Stark shift of 3-acetylpyrrole at 1 kV/cm

Treat 3-acetylpyrrole (SMILES CC(=O)c1cc[nH]c1), with the dihedral O–C–C–C(also bonded to H and N) near 0°, as a rigid rotor with principal axes a, b and c, ignoring nuclear spin and any torsion or inversion (whose tunnelling can average away a component of a real dipole). Its calculated dipole (B3LYP/def2-SVPD) is 4.05 D along the a axis and 1.43 D along the b axis. With no angular momentum about the field, a state is a function of the field's direction n = (x, y, z) in the frame (a, b, c). In GHz, with its rounded rotational constants, a coupling of 0.5034 per D·kV/cm and L = −i n×∇ on the unit sphere,

H = 4.82 L_x² + 1.53 L_y² + 1.17 L_z² − 2.04x − 0.72y.

Bound its lowest eigenvalue E, and how well 1 kV/cm orients the dipole. All claims are about this model, not about experiment.

Bounds, including derived ones and any figure marked "at least", are rounded outwards (lower ones down, upper ones up), and the field term's minimum is rounded down. Gaps and percentages come from the printed bounds.

The field term alone gives E ≥ −2.16334. To use the kinetic energy, take Barta's bound E ≥ min Hψ/ψ with ψ = exp(k·n). The linear part of this local energy is (2.7k_x − 2.04)x + (5.99k_y − 0.72)y, when k_z = 0, and the rest is −4.82(n×k)_x² − 1.53(n×k)_y² − 1.17(n×k)_z². Cancelling the linear part, with k ≈ (0.756, 0.12, 0), proves E ≥ −0.944. The better choice k = (0.56, 0.1, 0) has

Hψ/ψ ≈ −0.528x − 0.121y − 0.0117x² + 0.131xy − 0.3669y² − 0.528z².

Add 0.529(x² + y² + z² − 1), which is zero, and complete the squares:

0.5173(x + 0.1267y − 0.5103)² + 0.1538(y − 0.176)² + 0.000992z² − 0.6685.

Done in exact fractions, this gives E ≥ −0.669.

From above, k = (0.67, 0.11, 0) has |⟨n⟩| = coth 2|k| − 1/(2|k|) = 0.405254, with |k| = 0.678970, and energy (0.405254/0.678970)(1.35·0.67² + 2.995·0.11² − 2.04·0.67 − 0.72·0.11). Hence E ≤ −0.4797.

For a convergent ladder, keep the spherical harmonics up to J, and within the rest replace the field term by its minimum, about −2.16334. That lowers H and leaves only shell J + 1 coupled; higher shells lie above 1.17(J + 2)(J + 3) − 2.16334. At J = 0 the coupled levels solve E = −2.04²/[3(0.537 − E)] − 0.72²/[3(3.827 − E)], the rest of shell 1 lies at 4.187, and the bound is the least of all these.

J | lower | Ritz (upper) | gap/|E| | time
0 | −0.97 | 0 | 201% | 4 ms
1 | −0.489 | −0.465 | 5.0% | 5 ms
2 | −0.48296 | −0.48279 | 0.035% | 5 ms
3 | −0.48293872 | −0.48293834 | 7.9×10⁻⁵% | 9 ms
4 | −0.48293870 | −0.48293869 | 2.1×10⁻⁶% | 8 ms

So the exponentials miss E by 39% from below and 0.67% from above, and the ladder passes them at J = 1 and J = 2. Second-order perturbation theory, −(2.04²/2.7 + 0.72²/5.99)/3 = −0.5426, is too low by at least 0.059. Harmonic libration about the field, with quanta 2.250 and 2.863, gives half their sum less 2.16334, or 0.3932, too high by at least 0.87. Taken alone, the dipole along a gives [−0.45823, −0.45822] and the dipole along b gives [−0.028756, −0.028755]; their sum is too low by at least 0.0040.

E is concave in the field, and its slope against the relative field is −√(2.04² + 0.72²)⟨cos⟩, for the angle between dipole and field. At 0.99 and 1.01 kV/cm it is at least −0.474244 and −0.491692, against at most −0.482938 midway. So (−0.474244 + 0.482938)/0.01 ≤ √(2.04² + 0.72²)⟨cos⟩ ≤ (−0.482938 + 0.491692)/0.01, and for 3-acetylpyrrole ⟨cos⟩ lies in [0.4018, 0.4047]. The last Ritz state has ⟨n⟩ = (0.403, 0.069, 0), uncertified, for a dipole along (0.943, 0.333, 0). The next eigenvalue of this H, 2.7 above E without a field, lies in [2.931256, 2.931257] by the last row's matrices, which is 3.41419 to 3.41420 above it.

Gaps and ratios use the printed bounds unless stated. Intermediate decimals and uncertified values are each rounded from full precision, but the libration estimate uses the printed ones. The comparisons with E use the table's best bounds, which are tighter than the worked exponentials'.